The quadrupole moment Θ_xx of aminoborane from energy bounds alone

Aminoborane, H₂BNH₂, has the twofold axis z pointing from B to N, and its two ends twisted by τ from the planar (yz) form. It has B–H = 1.21 Å, B–N = 1.39 Å, N–H′ = 1.01 Å, ∠HBN = 119°, ∠H′NB = 123° and τ = 0°. Ĥ is the Coulomb Hamiltonian of 10 electrons (6 more are frozen) in 8 orbitals: 4a₁² 1b₂² 5a₁² 2b₂² 1b₁² of Hartree–Fock (RHF) in cc-pVDZ, and the span of their 3 most occupied MP2 natural virtuals. Its rounded integrals define a finite-basis problem, not the continuum one. Energies are in mEh, with totals counted from E(RHF) = −81.499 Eh. The Fock levels are 4a₁ −712 (43% on N), 1b₂ −680 (54% on N), 5a₁ −547 (39% on B), 2b₂ −456 (54% on H), 1b₁ −435 (84% on N), 2b₁ 467, 3b₂ 689 (58% on H′) and 6a₁ 808 (44% on B). Percentages are uncertified weights of orbitals on sets of like atoms and, below, of vectors in excitations i → a of the RHF determinant (only the largest are listed).

ψ is the lowest of 326 ¹A₁ states (in C₂v), and A is the quadrupole moment Θ_xx, ½Σq(3x² − r²) over all charges q, about the centre of nuclear charge (in ea₀²). Operators are projected on these states. Enclose ⟨A⟩ in ψ from the concavity of the lowest energy of Ĥ + λA, using a sharp floor under the second level and these trial states, found anew at each λ in fixed orbitals: Ritz vectors in the Hartree–Fock determinant's Krylov spaces. Bounds are rounded outwards. Widths are taken from the printed bounds; other table entries, intermediate steps and diagnostics use unrounded values.

As exceptions, the worked example's bounds on ⟨A⟩, its δ, each λ* and ratios quoted in the text come from the printed numbers. The Ritz bound U is rounded up, and Temple's L down.

Shell by shell, RHF gives −22.538 (nuclei and frozen electrons) + 2×1.848 (4a₁) + 2×2.168 (1b₂) + 2×3.377 (5a₁) + 2×4.077 (2b₂) − 2×0.692 (1b₁) ≈ −0.98. A's spectrum lies between A₋ = −18.6 and A₊ = 7.5. With ψ as a trial state, the lowest ¹A₁ level of Ĥ + λ(A + 1) obeys E₀(λ) ≤ E₀(0) + λ(⟨A⟩ + 1). So ⟨A⟩ is enclosed by a Ritz bound U ≥ E₀(0) and Temple's L = E − σ²/(β − E) ≤ E₀(±λ), where E and σ are a trial state's mean energy and spread. β is the second level (at λ = 0, 89% 1b₁ → 2b₁) rounded down, and is proved by an untimed Cholesky factorization after lifting the lowest state. λ is in mEh per ea₀².

Krylov 4 (4 functions) has U = −60.576. At λ = 10, L = −62.0622 − 27.168²/(556 + 62.0622) ≈ −63.257, so ⟨A⟩ ≥ −1 + (−63.257 + 60.576)/10 ≈ −1.27. At λ = −10, L = −61.1004 − 19.511²/(549 + 61.1004) ≈ −61.725, so ⟨A⟩ ≤ −1 + (−60.576 + 61.725)/10 ≈ −0.88.
λ | E | σ | β | L | ⟨A⟩
−50 | −82.960 | 45.3 | 513 | −86.396 | ≤ −0.48
−20 | −63.583 | 22.8 | 542 | −64.445 | ≤ −0.80
−10 | −61.100 | 19.5 | 549 | −61.725 | ≤ −0.88
−5 | −60.592 | 19.8 | 551 | −61.234 | ≤ −0.86
−2 | −60.523 | 20.6 | 553 | −61.216 | ≤ −0.68
0 | −60.577 | 21.4 | 554 | −61.322 | –
2 | −60.711 | 22.3 | 554 | −61.523 | ≥ −1.48
5 | −61.063 | 24.0 | 555 | −61.998 | ≥ −1.29
10 | −62.062 | 27.2 | 556 | −63.257 | ≥ −1.27
20 | −65.637 | 33.9 | 557 | −67.488 | ≥ −1.35
50 | −89.211 | 51.2 | 546 | −93.340 | ≥ −1.66

Summed over excited states, the uncertified curvature −E₀″(0) is χ = 2×1.86²/615 (89% 1b₁ → 2b₁) + 2×2.05²/1085 (36% 5a₁ → 6a₁) + 2×0.877²/1277 (50% 4a₁ → 6a₁) + … ≈ 0.0213. If the uncertainty δ = U − L(0) = 0.746 and χ stayed constant, ±λ would give a width of 2δ/λ + χλ, which is least, 0.36, at λ* = √(1.492/0.0213) ≈ 8.4. Of the actual 0.39, rounding aside, about 56% comes from curvature, 33% from the errors of L and the rest from the error of U. Upper bounds E cannot replace L: doing so at λ = ±1 would claim [−1.0568, −1.0367], and miss the true −1.0616.

For each trial space, trying round λ in a range set by λ*, the excitation gap and A's spread, and with the width in units of 0.0799, the distance from RHF's −0.9817 to the uncertified true −1.0616:
trial | dimension | ms each | δ | λ* | best λ tried | lower | upper | width
RHF | 1 | <0.1 | 230 | 150 | 50, −100 | −7 | 5 | 150
Krylov 2 | 2 | 0.5 | 17 | 40 | ±50 | −2.2 | 0.0 | 28
Krylov 4 | 4 | 0.7 | 0.75 | 8.4 | ±10 | −1.27 | −0.88 | 4.9
Krylov 6 | 6 | 0.9 | 0.071 | 2.6 | ±2 | −1.13 | −1.00 | 1.6
Krylov 8 | 8 | 1 | 0.015 | 1.2 | ±1 | −1.089 | −1.037 | 0.65
Krylov 12 | 12 | 2 | 3.4×10⁻⁵ | 0.057 | ±0.05 | −1.0628 | −1.0603 | 0.031

From Krylov 4 to Krylov 12, δ shrinks 22000-fold and the width 160-fold. The RHF value, −0.98167, is first excluded by Krylov 6, and Krylov 12 proves that correlation in this space lowers ⟨A⟩ by 0.0786 to 0.0812 ea₀². ⟨A⟩ is negative, as Krylov 4 is the first to prove. Of the uncertified shift, −0.0799, changes of occupation (chiefly 1b₂ −0.015, 1b₁ −0.028, 2b₁ +0.028, 3b₂ +0.017 and 6a₁ +0.016) supply −0.0068. The other −0.0731 is off-diagonal, A_pq times the density matrix, with its largest terms from 1b₁–2b₁ (2×0.937×(−0.0226) ≈ −0.042), 1b₂–3b₂ (2×1.51×(−0.0102) ≈ −0.031) and 5a₁–6a₁ (2×1.23×(−0.00767) ≈ −0.019).

Varying B–N, with new orbitals, Krylov 12 gives:
B–N | RHF value | β − U | δ | λ | lower | upper
1.20 Å | −0.592 | 690 | 1.2×10⁻⁵ | ±0.05 | −0.6140 | −0.6125
1.39 Å | −0.982 | 615 | 3.4×10⁻⁵ | ±0.05 | −1.0628 | −1.0603
1.60 Å | −1.363 | 558 | 7.6×10⁻⁵ | ±0.1 | −1.4970 | −1.4928
1.90 Å | −1.862 | 502 | 0.00029 | ±0.1 | −2.0424 | −2.0330
2.20 Å | −2.348 | 439 | 0.00024 | ±0.1 | −2.5251 | −2.5160

So ⟨A⟩ falls at each step from 1.20 Å to 2.20 Å.